Casimir bounds for a Heisenberg magnet on a graph of seven sites and seven bonds

Site i has spin sᵢ and spin vector Sᵢ (ħ = 1). Enclose the lowest eigenvalue E₀ of
  (a) H = 3S₁·S₂ + 3S₂·S₃ + 3S₂·S₄ + 2S₃·S₅ + 2S₄·S₅ + S₅·S₆ + S₅·S₇, with all spins 1/2
  (b) H = 3S₁·S₂ + 3S₂·S₃ + 3S₂·S₄ + 2S₃·S₅ + 2S₄·S₅ + 3S₅·S₆ + 3S₅·S₇, with all spins 3/2
  (c) H = S₁·S₂ + S₂·S₃ + S₂·S₄ + S₃·S₅ + S₄·S₅ + S₅·S₆ + S₅·S₇, with spin 1 on site 1; 2 on sites 2, 6 and 7; 3/2 on sites 3, 4 and 5

Bounds are rounded outwards (lower ones down, upper ones up). Percentages come from the rounded numbers as printed.

(a) Giving each term its own lowest eigenvalue, E₀ ≥ −45/4. Larger blocks can do better, and the addition of angular momenta solves some of them.

If the spins of two groups of sites add up to p ≥ q, the scalar product of their spin vectors is at least −q(p + 1). Allowing stars (a site with some of its neighbours), write H as the sum of the left sides in
  3S₂·(S₁ + S₃ + S₄) ≥ −3·(1/2)·(5/2) = −15/4
  S₅·(S₃ + S₄) ≥ −(1/2)·2 = −1
  S₅·(S₃ + S₄ + S₆ + S₇) ≥ −(1/2)·3 = −3/2
The shared terms add up: 1 + 1 = 2 for S₃·S₅, S₄·S₅. So E₀ ≥ −25/4 = −6.25. Allowing bipartite blocks (two groups with every bond between them) gains nothing.

For an upper bound, take 3a − 2b − 2c + d, where a = (1,2)(3,5)(6,7), b = (2,3)(4,5)(6,7), c = (1,5)(2,4)(6,7), d = (1,4)(2,3)(6,7) are products of singlets (↑↓ − ↓↑)/√2, with the free spin up. Between two of them, Sᵢ·Sⱼ is −3/4 or 3/4 times the overlap if their bonds link i to j in an odd or even number of steps, and otherwise 0. So
  ⟨a|H|a⟩ = (3/4)(−3 − 2) = −15/4
  ⟨a|b⟩ = −1/4, ⟨a|H|b⟩ = (−3/16)(−3 − 3 − 3 − 2 − 2) = 39/16
  ⟨a|c⟩ = −1/4, ⟨a|H|c⟩ = (−3/16)(−3 − 3 − 3 − 2 − 2) = 39/16
  ⟨a|d⟩ = −1/4, ⟨a|H|d⟩ = (−3/16)(−3 − 3 + 3 − 2 + 2) = 9/16
  ⟨b|H|b⟩ = (3/4)(−3 − 2) = −15/4
  ⟨b|c⟩ = 1/4, ⟨b|H|c⟩ = (3/16)(−3 − 3 − 3 − 2 − 2) = −39/16
  ⟨b|d⟩ = −1/2, ⟨b|H|d⟩ = (−3/8)(−3 − 2) = 15/8
  ⟨c|H|c⟩ = (3/4)(−3) = −9/4
  ⟨c|d⟩ = 1/4, ⟨c|H|d⟩ = (3/16)(3 − 3 − 3 + 2 + 2) = 3/16
  ⟨d|H|d⟩ = (3/4)(−3) = −9/4
and ⟨H⟩ = [9·(−15/4) − 12·(39/16) − 12·(39/16) + 6·(9/16) + 4·(−15/4) + 8·(−39/16) − 4·(15/8) + 4·(−9/4) − 4·(3/16) − 9/4]/[9 − 12·(−1/4) − 12·(−1/4) + 6·(−1/4) + 4 + 8·(1/4) − 4·(−1/2) + 4 − 4·(1/4) + 1] = −381/68 ≤ −5.6029.

Hence −6.25 ≤ E₀ ≤ −5.6029, a gap of 12% of the trial energy's depth below the spectrum's mean (at 0). Numerically (uncertified) E₀ ≈ −5.9639, so the upper bound has 56% of the slack.

(b) Term by term, E₀ ≥ −285/4.

Allowing stars, write H as the sum of the left sides in
  3S₂·(S₁ + S₃ + S₄) ≥ −3·(3/2)·(11/2) = −99/4
  S₅·(S₆ + S₇) ≥ −(3/2)·4 = −6
  2S₅·(S₃ + S₄ + S₆ + S₇) ≥ −2·(3/2)·7 = −21
Here 1 + 2 = 3 for S₅·S₆, S₅·S₇. So E₀ ≥ −207/4 = −51.75. Allowing bipartite blocks gains nothing.

For an upper bound, take the state with
  S₁ + S₃ + S₄ + S₆ + S₇ (spin 15/2) and S₂ + S₅ (spin 3) coupled to spin 9/2 up, with scalar product −51/2 and ⟨S₁ᶻ⟩ = ⟨S₃ᶻ⟩ = ⟨S₄ᶻ⟩ = ⟨S₆ᶻ⟩ = ⟨S₇ᶻ⟩ = 153/110, ⟨S₂ᶻ⟩ = ⟨S₅ᶻ⟩ = −27/22
In a group of sites at its largest spin p, Sᵢ acts as sᵢ/p times the group's spin, and an inner bond gives sᵢsⱼ. The moments follow from a rule: if spins p and q are coupled to total spin S with Sᶻ = S, the first has the mean z component [S(S+1) + p(p+1) − q(q+1)]/(2S + 2). This gives ⟨H⟩ = 3·(−51/20) + 3·(−51/20) + 3·(−51/20) + 2·(−51/20) + 2·(−51/20) + 3·(−51/20) + 3·(−51/20) = −48.45.

Hence −51.75 ≤ E₀ ≤ −48.45, a gap of 6.8% of the trial energy's depth below the spectrum's mean (at 0). Numerically E₀ ≈ −50.7143, so the upper bound has 69% of the slack.

(c) Term by term, E₀ ≥ −57/2.

Allowing stars, write H as the sum of the left sides in
  S₂·(S₁ + S₃ + S₄) ≥ −2·5 = −10
  S₅·(S₃ + S₄ + S₆ + S₇) ≥ −(3/2)·8 = −12
So E₀ ≥ −22. Allowing bipartite blocks gains nothing.

For an upper bound, take the state with
  S₃ + S₄ + S₆ + S₇ (spin 7) and S₂ + S₅ (spin 7/2) coupled to spin 7/2 up, with scalar product −28 and ⟨S₂ᶻ⟩ = −14/9, ⟨S₃ᶻ⟩ = ⟨S₄ᶻ⟩ = 4/3, ⟨S₅ᶻ⟩ = −7/6, ⟨S₆ᶻ⟩ = ⟨S₇ᶻ⟩ = 16/9
  S₁ᶻ = 1
A bond between separate factors of the state gives ⟨Sᵢᶻ⟩⟨Sⱼᶻ⟩. This gives ⟨H⟩ = −14/9 − 24/7 − 24/7 − 18/7 − 18/7 − 24/7 − 24/7 = −1286/63 ≤ −20.4126.

Hence −22 ≤ E₀ ≤ −20.4126, a gap of 7.8% of the trial energy's depth below the spectrum's mean (at 0). Numerically E₀ ≈ −21.6684, so the upper bound has 79% of the slack.